Two-sided bounds on the ionization energies of HSiAs

HSiAs is linear, in the order H–Si–As along z. It has Si–H = 1.49 Å and Si–As = 2.06 Å. Ĥ is the Coulomb Hamiltonian of 10 electrons (38 more are frozen) in 9 orbitals: 10σ² 11σ² 12σ² 5π⁴ of Hartree–Fock (RHF) in cc-pVDZ, and the 4 virtual combinations closest to the STO-3G space. Its rounded integrals define a finite-basis problem, not the continuum one. Energies are in eV, with totals counted from E(RHF) = −2523.616 Eh. The Fock levels are 10σ −21.64 (60% on As), 11σ −17.31 (42% on Si), 12σ −11.37 (61% on As), 5π −8.41 (61% on As), 6π 3.77 (61% on Si), 13σ 4.89 and 14σ 17.05 (57% on Si). Percentages are uncertified weights of orbitals on atoms and, below, of vectors in excitations i → a of the RHF determinant (only the largest are listed).

ψ is the lowest of 1436 ¹A₁ states (in C₂v). Bound the vertical ionization energies I₁ ≤ I₂ ≤ …, counted within each symmetry, to ²B₂ and ²A₁ states of HSiAs⁺ in the same orbitals, with trial spaces of up to n + 1 holes and n particles (1h, 2h1p, …) and sharp floors under higher levels. Bounds are rounded outwards. Widths are taken from the printed bounds; other table entries, intermediate steps and diagnostics use unrounded values.

As exceptions, the intervals for I + ε and comparisons between bounds come from the printed numbers. In the tables, the Ritz value θ₁ is an upper bound, and so is rounded up.

A converged Temple bound fixes ψ's energy at −2.5952. Counted from there, Ritz values θ_j are upper bounds on I_j. Let W be the Gram matrix of their residuals, with W₁₁ = σ₁². Let β_m be level m + 1, rounded down after an untimed diagonalization and proved by a Cholesky factorization, so that I_(m+1) ≥ β_m. If θ_m < β_m, the eigenvalues of the m×m matrix θ_j δ_jk − W_jk/√((β_m − θ_j)(β_m − θ_k)) are lower bounds on I₁ to I_m (Lehmann; Temple for m = 1).

²B₂ has 2200 states, beginning with 90% 5π hole, 90% 5π² → 6π, 92% 5π² → 6π and 89% 5π² → 6π, and β₁ = 12.93, β₂ = 13.84 and β₃ = 14.55. The bare 5π hole has θ = 8.415 + 2.595, and 10% of its variance is from 2h1p terms; its largest part is 18% 5π³ → 6π². At 4h3p, θ₁ = 8.796, θ₂ = 13.003, W₁₁ = 4.711, W₂₂ = 2.806 and |W₁₂| = 0.001300. Temple gives I₁ ≥ 8.796 − 4.711/(12.93 − 8.796) ≈ 7.65. For m = 2 the diagonal is 8.796 − 4.711/5.044 = 7.86 and 13.003 − 2.806/0.837 = 9.65, and the coupling 0.001300/√(5.044×0.837) = 0.000633, so I₁ ≥ 7.86 and I₂ ≥ 9.65.
space | size | ms | θ₁ | σ₁ | I₁ ≥ (m = 1) | I₁ ≥ (m = 2) | I₁ ≥ (m = 3) | I₂ without β₁
1h | 1 | 5 | 11.01 | 7.83 | −20.94 | – | – | –
2h1p | 26 | 13 | 10.69 | 7.36 | −13.41 | – | – | ≤ 14.60
3h2p | 200 | 17 | 8.88 | 2.78 | 6.97 | – | – | ≤ 14.00
4h3p | 725 | 60 | 8.80 | 2.17 | 7.65 | 7.86 | 7.97 | [10.23, 13.01]
5h4p | 1475 | 510 | 8.701 | 0.564 | 8.624 | 8.637 | 8.645 | [12.29, 12.96]
6h5p | 2000 | 1400 | 8.696 | 0.303 | 8.674 | 8.678 | 8.680 | [12.922, 12.939]
At 4h3p, m = 3 is 1.4 times as tight as Temple.

²A₁ has 2308 states, beginning with 86% 12σ hole, 59% 12σ 5π → 6π, 83% 5π² → 13σ and 46% 5π² → 13σ, and β₁ = 14.89, β₂ = 15.09 and β₃ = 15.21. The bare 12σ hole has θ = 11.373 + 2.595, and 29% of its variance is from 2h1p terms; its largest part is 28% 12σ 5π² → 6π². At 3h2p, Temple gives I₁ ≥ 11.304 − 3.704²/(14.89 − 11.304) ≈ 7.47.
space | size | ms | θ₁ | σ₁ | I₁ ≥ (m = 1) | I₁ ≥ (m = 2) | I₁ ≥ (m = 3)
1h | 3 | 25 | 13.97 | 8.79 | −69.89 | – | –
2h1p | 37 | 22 | 12.94 | 7.03 | −12.28 | – | –
3h2p | 229 | 26 | 11.31 | 3.70 | 7.47 | – | –
4h3p | 767 | 100 | 11.08 | 2.25 | 9.75 | −177 | −80.49
5h4p | 1541 | 960 | 10.98 | 1.02 | 10.70 | 6.36 | 6.09
6h5p | 2079 | 2300 | 10.959 | 0.373 | 10.923 | 10.925 | 10.926
At 4h3p, m = 2 is 140 times looser than Temple.

The best bounds, including those from β, compare with Koopmans' theorem (ε is the Fock level, as rounded) as follows, for the distinct tabulated levels enclosed to within 2 eV:
state | largest part | I | width/I | Koopmans' −ε | I + ε
1 ²B₂ | 90% 5π hole | [8.680, 8.696] | 0.18% | 8.41 | [0.270, 0.286]
1 ²A₁ | 86% 12σ hole | [10.926, 10.959] | 0.30% | 11.37 | [−0.444, −0.411]
2 ²B₂ | 90% 5π² → 6π | [12.93, 12.939] | 0.070% | – | –